Sharing the kinetic energy among the terms of the potential 0.5r³ + r⁴ in four dimensions

In the continuum in four dimensions, H = −∇² + V(r) (ħ = 1, mass ½), with V(r) = 0.5r³ + r⁴. Bound the lowest level E for ℓ = 0, ℓ = 2 and ℓ = 4 by splitting H into two one-term problems. Errors, in brackets, are relative to the kinetic energy.

Bounds are rounded outwards (lower ones down, upper ones up), and the scaled levels ε are rounded down. Errors come from the printed numbers.

Give each term a share x of T = −∇². The lowest level of a sum is at least the sum of the lowest levels, which by scaling are 0.5^(2/5) x^(3/5) ε for 0.5r³ and x^(2/3) ε for r⁴. Each ε is the level for coefficients of unit size. It depends on λ, where the centrifugal term is (λ² − ¼)/r². Validated node counts bound ε from below. The best shares make ⟨T⟩ equal in the pieces' own ground states. Next, λ²/r² can have its own shares y, so that a piece's kinetic part is proportional to x(−d²/dr² − 1/(4r²)) + yλ²/r², and its own λ is λ√(y/x). The best y make the pieces agree on ⟨1/r²⟩ too. Moments are uncertified, as is a piece's slack, which is its energy in the true state minus its lowest level. Errors are measured from the middle of the true level's interval.

For ℓ = 0, λ = 1, and the true level has 6.03651 < E < 6.03652, ⟨T⟩ ≈ 3.92 and ⟨1/r²⟩ ≈ 1.82. With ε = 4.78991 and 5.39422, equal shares give 2.395 + 3.398, or E ≥ 5.79 (6.3%), and ⟨T⟩ ≈ 2.87 and 4.53. Shares 0.23 and 0.77 give 1.50298 + 4.53164, or E ≥ 6.0346 (0.049%), with ⟨T⟩ ≈ 3.92 and 3.92, and ⟨1/r²⟩ ≈ 1.87 and 1.81. With both kinds of share:
term | x | y | own λ | ε | level | ⟨1/r²⟩
0.5r³ | 0.22 | 0.243 | 1.0510 | 4.93015 | 1.50627 | 1.82
r⁴ | 0.78 | 0.757 | 0.98515 | 5.34504 | 4.52912 | 1.82
This sums to E ≥ 6.0353 (0.031%), so y removes 37% of the error. The radial function exp(−½(r/b)²) has ⟨H⟩ ≈ 2/b² + 1.661675b³ + 6b⁴. At b = 0.711 that is 3.9563 + 0.5972 + 1.5333, so E ≤ 6.087 (1.3%). The radial function exp(−½(r/b)^2.4) has ⟨H⟩ ≈ 2.75087/b² + 1.027165b³ + 3.07746b⁴. At b = 0.837 that is 3.92662 + 0.60231 + 1.51041, so E ≤ 6.0394 (0.074%).

For ℓ = 2, λ = 3, and the true level has 14.155665 < E < 14.155666, ⟨T⟩ ≈ 9.23 and ⟨1/r²⟩ ≈ 0.737. With ε = 10.6924 and 12.8431, equal shares give 5.346 + 8.091, or E ≥ 13.43 (7.9%), and ⟨T⟩ ≈ 6.42 and 10.8. Shares 0.201 and 0.799 give 3.09443 + 11.05862, or E ≥ 14.1530 (0.029%), with ⟨T⟩ ≈ 9.24 and 9.23, and ⟨1/r²⟩ ≈ 0.750 and 0.733. With both kinds of share:
term | x | y | own λ | ε | level | ⟨1/r²⟩
0.5r³ | 0.18 | 0.208 | 3.2249 | 11.3991 | 3.087607 | 0.737
r⁴ | 0.82 | 0.792 | 2.9483 | 12.6326 | 11.067138 | 0.737
This sums to E ≥ 14.15474 (0.010%), so y removes 65% of the error. The radial function r² exp(−½(r/b)^2.4) has ⟨H⟩ ≈ 6.029062/b² + 2.35231b³ + 8.638816b⁴. At b = 0.808 that is 9.234790 + 1.240877 + 3.682135, so E ≤ 14.1579 (0.024%).

For ℓ = 4, λ = 5, and the true level has 23.579989 < E < 23.579990, ⟨T⟩ ≈ 15.4 and ⟨1/r²⟩ ≈ 0.498. With ε = 17.2122 and 21.59, equal shares give 8.61 + 13.60, or E ≥ 22.2 (9.0%), and ⟨T⟩ ≈ 10.3 and 18.1. Shares 0.184 and 0.816 give 4.72406 + 18.85295, or E ≥ 23.5770 (0.019%), with ⟨T⟩ ≈ 15.4 and 15.4, and ⟨1/r²⟩ ≈ 0.504 and 0.497. With both kinds of share:
term | x | y | own λ | ε | level | ⟨1/r²⟩
0.5r³ | 0.17 | 0.189 | 5.2720 | 18.1359 | 4.746751 | 0.498
r⁴ | 0.83 | 0.811 | 4.9424 | 21.3233 | 18.832435 | 0.498
This sums to E ≥ 23.57918 (0.0053%), so y removes 73% of the error. The radial function r⁴ exp(−½(r/b)^2.4) has ⟨H⟩ ≈ 9.59198/b² + 3.85127b³ + 16.2098b⁴. At b = 0.789 that is 15.40828 + 1.89162 + 6.28182, so E ≤ 23.5818 (0.012%).